Glauber dynamics of a lattice gas on the martini lattice

Every site of the martini lattice, a honeycomb with every second site replaced by a triangle (each triangle site has 2 triangle bonds and 1 linking bond; each lone site has 3 linking bonds) has a particle (●) or none (○). A configuration's weight has a factor 3/2 per triangle bond with both ends occupied, 0 per linking bond with both ends occupied, 1/5 per particle on triangle sites and 2 per particle on lone sites. At rate 1 each site is redrawn given the rest. Bound the generator's least nonzero decay rate Δ, for all large periodic systems whose sides are multiples of 6 cells.

All bounds and ranges are rounded outwards (lower limits down, upper ones up). The percentage width comes from the printed bounds.

Dobrushin's bound. A one-site difference between two coupled copies heals at rate 1. It spreads to a neighbour no faster than its influence, the total variation by which it changes that neighbour's law. So Δ ≥ 1 − Σ influence. Throughout, outside neighbours are treated as independent, even if shared or adjacent, which only adds cases. A site's law, as one neighbour (the partner) changes, with one row for each value of its odds:
other neighbours | odds ●:○ without the partner | P(●) if the partner is ●, ○ | influence
triangle site, triangle bond:
triangle ●, linking ● | 0:1 | 0, 0 | 0
triangle ●, linking ○ | 3:10 | 9/29, 3/13 | 30/377
triangle ○, linking ○ | 1:5 | 3/13, 1/6 | 5/78
triangle site, linking bond:
triangle ●● | 9:20 | 0, 9/29 | 9/29
triangle ●○ | 3:10 | 0, 3/13 | 3/13
triangle ○○ | 1:5 | 0, 1/6 | 1/6
lone site, linking bond:
linking ●● | 0:1 | 0, 0 | 0
linking ○○ | 2:1 | 0, 2/3 | 2/3
Here weighting triangle and lone sites 13:14 multiplies each term by the neighbour's weight over the site's, and 1 − max(2·30/377 + (14/13)·2/3, (39/14)·9/29) gives Δ ≥ 0.122.

Pairs. Minus the generator is a sum H of projectors hₓ = 1 − (conditional average over site x), which commute unless adjacent, so H² ≥ H + Σ{h,h′} over bonds. Also {h,h′} ≥ −c(th + h′/t) for any t > 0, with c the two sites' maximal correlation given the rest. The largest distinct values:
bond | their odds without each other | joint weights | c²
triangle | 3:10, 3:10 | [[27,60], [60,200]] | 1800²/(87·260·87·260) = 900/142129
triangle | 3:10, 1:5 | [[9,30], [20,100]] | 300²/(39·120·29·130) = 25/4901
triangle | 1:5, 1:5 | [[3,10], [10,50]] | 50²/(13·60·13·60) = 25/6084
linking | 9:20, 2:1 | [[0,9], [40,20]] | 360²/(9·60·40·29) = 6/29
linking | 3:10, 2:1 | [[0,3], [20,10]] | 60²/(3·30·20·13) = 2/13
linking | 1:5, 2:1 | [[0,1], [10,5]] | 10²/(1·15·10·6) = 1/9
So c ≤ 30/377 on triangle bonds and 0.4549 on linking bonds. Then weighting triangle and lone sites 7:11 multiplies each term by the neighbour's weight over the site's, and 1 − max(2·30/377 + (11/7)·0.4549, (21/11)·0.4549) gives Δ ≥ 0.126.

The coefficient of h may depend on the other sites, which h leaves alone. An exact check shows {h,h′} + ah + a′h′ ≥ 0 with these a, listed by the site's odds without its partner, for partner ●, ○ (a dash where h vanishes):
triangle site, triangle bond: 3:10 → −0.07, 0.16; 1:5 → −0.09, 0.13
triangle site, linking bond: 9:20 → –, 0.87; 3:10 → –, 0.65; 1:5 → –, 0.47
lone site, linking bond: 2:1 → –, 0.24
Over its bonds, a site's a add up to −2·0.07 + 0.87 = 0.73 amid triangle ●●, linking ○ (triangle); 0.16 − 0.09 + 0.65 = 0.72 amid triangle ●○, linking ○ (triangle); 2·0.13 + 0.47 = 0.73 amid triangle ○○, linking ○ (triangle); 3·0.24 = 0.72 amid linking ○○○ (lone). The largest possible sum is 0.73, so Δ ≥ 0.27.

Clusters. A semidefinite program shares the products in H² among the bonds and the connected sets of k sites, so that each set's Σb{h,h′} + Σah is ≥ 0 for every boundary. Then Δ ≥ 1 − Σa, summed over the sets that contain a site.
k | shapes | boundary cases | Δ ≥ (each a constant) | Δ ≥ (each a depends on the neighbours) | unknowns in the latter | seconds
2 | 2 | 11 | 0.128 | 0.285 | 8 | 0.01
3 | 3 | 38 | 0.258 | 0.375 | 30 | 0.04
4 | 4 | 73 | 0.347 | 0.415 | 53 | 0.1
5 | 5 | 161 | 0.395 | 0.426 | 97 | 0.9
Without the positive products of non-neighbours, k = 5 gives 0.315.

Upper bound. Δ ≤ ⟨H²⟩/⟨H⟩ for any test function. Take Σεₓuₓ, with u = 1, 0 on ●, ○ and ε changing sign across linking bonds only. With dₓ = hₓuₓ, the ratio is 1 + 2Σ_bonds Re(ε*ε′)⟨dd′⟩/Σ_sites |ε|²⟨d²⟩. Each average lies between its extremes over all boundary conditions of a surrounding patch:
patch | ⟨d²⟩ triangle | ⟨d²⟩ lone | ⟨dd′⟩ triangle | ⟨dd′⟩ linking | Δ ≤
6 sites (0.01 s) | 0.059 to 0.154 | 0.144 to 0.179 | −0.0105 to −0.0014 | 0.0245 to 0.0336 | 0.758
10 sites (0.02 s) | 0.0676 to 0.0847 | 0.171 to 0.179 | −0.00332 to −0.00213 | 0.0279 to 0.0336 | 0.584
14 sites (0.04 s) | 0.0676 to 0.0729 | 0.171 to 0.178 | −0.00286 to −0.00213 | 0.0303 to 0.0327 | 0.510
20 sites (1 s) | 0.0679 to 0.0707 | 0.171 to 0.176 | −0.00233 to −0.00215 | 0.0305 to 0.0315 | 0.496
Per cell, the last is 1 + (−6·0.00215 − 6·0.0305)/(3·0.0707 + 0.176). So 0.426 ≤ Δ ≤ 0.496, a width of 14% of the upper bound.